The Neumann gap of a polyomino of 24 squares

· · A · B · ·
· · C D E F ·
· · G H I J K
L M N O P · ·
· Q R S · · ·
T U V W · · ·
· X · · · · ·

With ∂ψ/∂n = 0 on the boundary of these 24 unit squares, the continuum −∇² has λ₁ = 0. Bound λ₂. How good are the upper bounds from its area and moments?

Bounds are rounded outwards (lower ones down, upper ones up). Widths and ratios come from the printed bounds.

Let m be the mean of ψ on a square. Over adjacent pairs, Σ(m − m′)² ≤ ∫|∇ψ|², and the variance within the squares is at most ∫|∇ψ|²/π². Adding the variances between and within them gives 1/λ₂ ≤ 1/a + 1/π², where a is the gap of the squares' graph Laplacian.

Dropping DH, EI, FJ, NO, OP, QR, RS, UV and VW leaves a tree. Join every pair of squares by its path. By Cauchy–Schwarz, 24/a is at most the largest total length of the paths through one link.

link | smaller side | sizes | each side's summed distances to it | total length
GN | LMNQRTUVX | 9, 15 | 19, 38 | 9×15 + 15×19 + 9×38 = 762
GH | HIJKOPSW | 8, 16 | 14, 44 | 8×16 + 16×14 + 8×44 = 704
MN | LMQTUX | 6, 18 | 10, 56 | 6×18 + 18×10 + 6×56 = 624
CG | ABCDEF | 6, 18 | 10, 50 | 6×18 + 18×10 + 6×50 = 588
MQ | QTUX | 4, 20 | 5, 75 | 4×20 + 20×5 + 4×75 = 480
CD | BDEF | 4, 20 | 5, 69 | 4×20 + 20×5 + 4×69 = 456
HI | IJKP | 4, 20 | 4, 66 | 4×20 + 20×4 + 4×66 = 424
QU | TUX | 3, 21 | 2, 95 | 3×21 + 21×2 + 3×95 = 390
DE | BEF | 3, 21 | 2, 89 | 3×21 + 21×2 + 3×89 = 372
HO | OSW | 3, 21 | 3, 68 | 3×21 + 21×3 + 3×68 = 330
OS | SW | 2, 22 | 1, 89 | 2×22 + 22×1 + 2×89 = 244
IJ | JK | 2, 22 | 1, 87 | 2×22 + 22×1 + 2×87 = 240
NR | RV | 2, 22 | 1, 69 | 2×22 + 22×1 + 2×69 = 204
TU | T | 1, 23 | 0, 117 | 23 + 117 = 140
UX | X | 1, 23 | 0, 117 | 23 + 117 = 140
BE | B | 1, 23 | 0, 111 | 23 + 111 = 134
EF | F | 1, 23 | 0, 111 | 23 + 111 = 134
SW | W | 1, 23 | 0, 111 | 23 + 111 = 134
JK | K | 1, 23 | 0, 109 | 23 + 109 = 132
RV | V | 1, 23 | 0, 91 | 23 + 91 = 114
IP | P | 1, 23 | 0, 89 | 23 + 89 = 112
LM | L | 1, 23 | 0, 83 | 23 + 83 = 106
AC | A | 1, 23 | 0, 77 | 23 + 77 = 100

So a ≥ 4/127 and λ₂ ≥ 0.0313. The full Laplacian has the diagonal (1, 1, 3, 3, 4, 2, 3, 4, 4, 3, 1, 1, 3, 4, 4, 2, 3, 4, 3, 1, 4, 3, 2, 1). With 0.143 taken off it, the pivots are 0.857, 0.857, 1.69, 2.27, 2.25, 1.41, 2.07, 2.45, 2.51, 1.32, 0.099, 0.857, 1.69, 1.81, −0.403, 46.7, 2.18, 2.99, 2.49, 0.857, 2.13, 1.82, 0.719, 0.0086. Only O's is negative, so a > 0.143 and λ₂ ≥ 0.140. From above, try a bilinear ψ with these corner values:

  ·   · −13 −13 −19 −19   ·   ·
  ·   · −12 −12 −16 −19 −19   ·
  ·   ·  −7  −9 −13 −17 −20 −22
 15  13   4  −2  −7 −13 −20 −22
 15  14  11   6   0  −7   ·   ·
 24  20  16  13  11   ·   ·   ·
 23  23  21  15  14   ·   ·   ·
  ·  24  24   ·   ·   ·   ·   ·

Summed from A to X, ∫|∇ψ|² = (6 + 36 + 106 + 150 + 112 + 24 + 598 + 376 + 304 + 190 + 24 + 16 + 348 + 520 + 520 + 508 + 256 + 316 + 598 + 46 + 154 + 204 + 52 + 34)/6 = 2749/3, ∫ψ² = (5628 + 12006 + 3652 + 5700 + 9562 + 12666 + 736 + 2350 + 5776 + 11116 + 15888 + 7318 + 4134 + 1072 + 280 + 1894 + 8500 + 4918 + 2320 + 18244 + 14476 + 9606 + 6346 + 19060)/36 = 45812/9 and ∫ψ = 3/4. Without its mean, ψ gives λ₂ ≤ 0.181. On triangles of diameter h, Crouzeix–Raviart elements with Liu's correction, and conforming linear ones, give these lower and upper bounds:

h | edges | lower | upper | width/upper | time
1 | 160 | 0.152 | 0.181 | 16% | 10 ms
1/2 | 608 | 0.159 | 0.171 | 7.0% | 20 ms
1/4 | 2368 | 0.1630 | 0.1672 | 2.5% | 50 ms
1/8 | 9344 | 0.1642 | 0.1659 | 1.0% | 0.4 s (also bounding λ₃ to λ₆)

From the picture's lower left corner, the centroid is (25/8, 89/24), the variances of x and y are 159/64 and 1631/576, and their covariance is 85/64. So x + y, less its mean, gives λ₂ ≤ 0.251, which is 1.5 times the table's 0.1659. The disc of equal area (Szegő–Weinberger) gives 1.8412²π/24 ≤ 0.444, or 2.7 times.